²⁵O in the d5/2–s1/2–d3/2 shell model with pairing and quadrupole forces

²⁵O is modelled as nine neutrons outside an inert ¹⁶O core, in the finite basis of the orbits 0d5/2, 1s1/2 and 0d3/2 at ε = 0, 0.9 and 5.1 MeV. They interact only through pairing of time-reversed states, with G = 0.8 MeV (so that a J = 0 pair in one orbit gains (j + ½)G), and the force −0.2 MeV·(r₁r₂/b²)² P₂(cos θ₁₂) between distinct nucleons, for oscillator orbitals of length b. Bound the ground-state energy E, the lowest of 37 levels.

Bounds are rounded outwards (lower ones down, upper ones up). Gaps come from the printed numbers, and each set of other percentages is rounded to sum to 100%, counting any unlisted rest.

Diagonal elements of the interaction V, in MeV:
d5/2–d5/2, J = 0, 2, 4: −2.96, −0.06, 0.28
d5/2–s1/2, J = 2, 3: −0.08, 0.40
d5/2–d3/2, J = 1…4: −0.35, −0.04, 0.40, −0.08
s1/2–s1/2, J = 0: −0.80
s1/2–d3/2, J = 1, 2: 0.40, 0.08
d3/2–d3/2, J = 0, 2: −2.09, 0.29
Between J = 0 pairs in d5/2, s1/2, d3/2, V ≈ [−2.96, −2.08, −2.13; −2.08, −0.80, −1.70; −2.13, −1.70, −2.09].

Average over all determinants of (d5/2)⁶ (s1/2)² (d3/2)¹. Pair counts times means of the unrounded V are 15·(−0.048) for d5/2–d5/2, 12·0.200 for d5/2–s1/2, 6·0.035 for d5/2–d3/2, 1·(−0.800) for s1/2–s1/2 and 2·0.200 for s1/2–d3/2. With Σε = 6.9, this centroid, which E can't exceed, is about 8.39.

H is the sum over 36 pairs of V + (ε₁ + ε₂)/8, whose lowest eigenvalues are at least −5.668 (J = 0), −0.643 (J = 2), 0.001 (J = 2) and 0.141 (J = 4). So E ≥ 36·(−5.668) ≥ −204.05. By Sasaki's bound one pair state holds at most (9 − 1)/2 = 4 pairs, so filling the multiplets gives E ≥ 4·(−5.668) + 20·(−0.643) + 12·0.001 ≥ −35.52.

Minimizing ⟨H⟩ over two-body density matrices that obey necessary conditions gives a lower bound. Coupled to good angular momentum, the matrix has 30 entries. D, Q and G require ⟨O†O⟩ ≥ 0 for O = aa, a†a† and a†a, and T1 and T2 require ⟨O†O + OO†⟩ ≥ 0 for a†a†a† and a†a†a, in blocks labelled by the rank of O. Where a row's optimum clearly violates a block not yet imposed, one is named.
conditions | blocks, largest size | E ≥ | gap | violated eigenvalue | time
D | 5, 5 | −204.05 | 3489% | G(1): −6.8 | 20 ms
DQ | 10, 5 | −2.95 | 176% | G(1): −0.50 | 20 ms
DG | 11, 8 | 5.16 | 42% | Q(0): −0.27 | 50 ms
DQG | 16, 8 | 5.49 | 37% | T1(5/2): −0.060 | 50 ms
+T1 | 22, 10 | 5.72 | 33% | T2(7/2): −0.0081 | 70 ms
+T2 | 29, 32 | 5.79 | 32% | – | 0.2 s
From above, Hartree–Fock (70 ms) gives 8.38 and diagonalization (37 states, 7 ms) gives 7.71. So 5.79 ≤ E ≤ 7.71 MeV, with the lower bound from the +T2 row, whose own certificate isn't printed. Gaps to that upper bound are shares of 6.07 MeV, the depth of V's lowest eigenvalue.

In the trial state, the DQG certificate's squares make up its gap of 2.22 MeV (G 96%, D 3%, Q 1%). Of its 6 G blocks, this matters most. Listed, from unrounded values, are the lowest eigenvalue at the DQ optimum, the MeV lost if the block is dropped, its squares' value in the trial state, and the main transitions in its leading square.
block | eigenvalue | loss | value | transitions
(1) | −0.50 | 0.39 | 0.60 | 98% d5/2→d5/2

The orbits' occupations (uncertified), and the number of pairs in the fullest J = 0 state, with I the total spin:
optimum | d5/2 | s1/2 | d3/2 | pairs | ⟨I²⟩
DQ | 5.42 | 1.58 | 2.00 | 3.28 | −12.9
DQG | 5.75 | 1.79 | 1.46 | 1.42 | 0.0
+T1 | 5.54 | 1.80 | 1.66 | 1.54 | 0.0
+T2 | 5.54 | 1.80 | 1.66 | 1.54 | 0.0
Hartree–Fock | 6.00 | 2.00 | 1.00 | 1.00 | 3.8
diagonalization | 5.89 | 1.90 | 1.21 | 1.08 | 3.8
The +T2 optimum is still no state, as an odd number of nucleons has ⟨I²⟩ ≥ 3/4.

Neighbouring nuclei, with the same H, have these two lower bounds and upper bound:
nucleus | DQG | +T2 | E ≤
²³O | −2.20 | −2.08 | 0.55
²⁴O | 0.90 | 0.97 | 0.99
²⁵O | 5.49 | 5.79 | 7.71
²⁶O | 11.03 | 11.03 | 11.04
Removing a neutron from ²⁵O changes E by −6.74 to −4.80 MeV. E(²⁴O) + E(²⁶O) − 2E(²⁵O) is between −3.42 and 0.45, which leaves its sign open.